A quantum dot of six unit cubes in two layers

Layer 1:
· · · A
B C D E

Layer 2:
· · · ·
F · · ·

Layers are stacked along z, with x to the right and y up the page. Bound the lowest eigenvalue λ of the continuum −∇² in the union of A to F, with ψ = 0 on its surface. Which shared faces matter most to the lower bound?

Bounds are rounded outwards (lower ones down, upper ones up). Gaps and losses come from the printed bounds.

Enlarging the dot lowers λ, so the enclosing 4×2×2 box gives λ ≥ π²(1/16 + 1/4 + 1/4) ≥ 5.551. The ball of the same volume 6, with a radius just under 1.1273, lies lower too (Faber–Krahn), so λ ≥ π²/1.1273² ≥ 7.766. Along a wall-to-wall chord of length ℓ, the kinetic energy is at least π²/ℓ² per unit probability. Summed over the axis-parallel chords through a point, 1/ℓ² is 1/16 + 1/4 + 1 = 21/16 in B and E; 1/16 + 1 + 1 = 33/16 in C and D; 1/4 + 1 + 1 = 9/4 in A and F. So λ ≥ 21π²/16 ≥ 12.95.

A plane section, which costs at least its own lowest level (certified separately), can replace two of the chords. Each cube then pays for its section and for the chord normal to it.

normal | sections and their lower bounds | a cheapest cube | λ ≥
x | AE, BF 12.33; C, D 19.73 | B: 12.33 + π²/16 | 12.94
y | BCDEF 9.31; A 19.73 | E: 9.31 + π²/4 | 11.77
z | ABCDE 9.31; F 19.73 | B: 9.31 + π²/4 | 11.77

The inscribed 4×1×1 box BCDE gives λ ≤ 33π²/16 ≤ 20.36. A better trial state mixes the normalized ground states of three boxes, each extended by zero: u₁ on BCDE (4×1×1, level 20.36), u₂ on AE (1×2×1, level 22.21) and u₃ on BF (1×1×2, level 22.21). Where they overlap, (∫uᵢuⱼ, ∫∇uᵢ·∇uⱼ) is (0.144, 1.87) for u₁u₂ and u₁u₃. These are rounded to the safe side, and ψ = 5u₁ + 2u₂ + 2u₃ has ∫ψ² ≥ 38.76 and ∫|∇ψ|² ≤ 761.48, so λ ≤ 19.65.

Hersch's method gives each shared face its own number p, and adds p∫ψ² over that face to the energy on one side and −p∫ψ² on the other, which changes nothing in total. Each cube then separates into intervals with these Robin coefficients at their ends (∞ at walls), and λ is at least the lowest cube's level. The table gives each interval's two coefficients and its ground state, with rounded constants and coordinates measured within the cube, and adds up the exact levels, each rounded down.

cube | x ends: ground state | y | z | level ≥
A | (∞, ∞): sin(πx) | (−1.4, ∞): sinh(1.14(1−y)) | (∞, ∞): sin(πz) | 9.86 − 1.31 + 9.86 = 18.41
B | (∞, 0.9): sin(1.99x) | (∞, ∞): sin(πy) | (∞, 1.4): sin(2.15z) | 3.97 + 9.86 + 4.61 = 18.44
C | (−0.9, 0): cosh(1.12(1−x)) | (∞, ∞): sin(πy) | (∞, ∞): sin(πz) | −1.25 + 9.86 + 9.86 = 18.47
D | (0, −0.9): cosh(1.12x) | (∞, ∞): sin(πy) | (∞, ∞): sin(πz) | −1.25 + 9.86 + 9.86 = 18.47
E | (0.9, ∞): sin(1.99(1−x)) | (∞, 1.4): sin(2.15y) | (∞, ∞): sin(πz) | 3.97 + 4.61 + 9.86 = 18.44
F | (∞, ∞): sin(πx) | (∞, ∞): sin(πy) | (−1.4, ∞): sinh(1.14(1−z)) | 9.86 + 9.86 − 1.31 = 18.41

Hence λ ≥ 18.41, set by A and F, which beats the planes' 12.94. Subdividing tightens this. Each row below uses the optimal p on its grid for the lower bound, and Rayleigh–Ritz with piecewise triquadratic functions for the upper one. Graded parts grow as 1:3:5 from both ends.

parts per side | numbers p | functions | lower | upper | gap/upper | time
1 | 5 | 11 | 18.47 | 19.45 | 5.0% | 7 ms
2 equal | 92 | 207 | 18.65 | 19.25 | 3.1% | 20 ms
4 equal | 944 | 2303 | 18.86 | 19.11 | 1.3% | 0.1 s
4 graded | 944 | 2303 | 18.92 | 19.11 | 0.99% | 0.1 s
6 graded | 3420 | 8591 | 18.995 | 19.081 | 0.45% | 0.6 s

The undivided cubes give 18.47 with optimal p. Here one face at a time is held at p = 0, a plain Neumann cut, and the others are re-optimized.

face | size of its best p | λ ≥ | loss
A–E or B–F | 1.39 | 17.17 | 1.30
B–C or D–E | 0.91 | 17.28 | 1.19
C–D | 0 | 18.47 | <0.01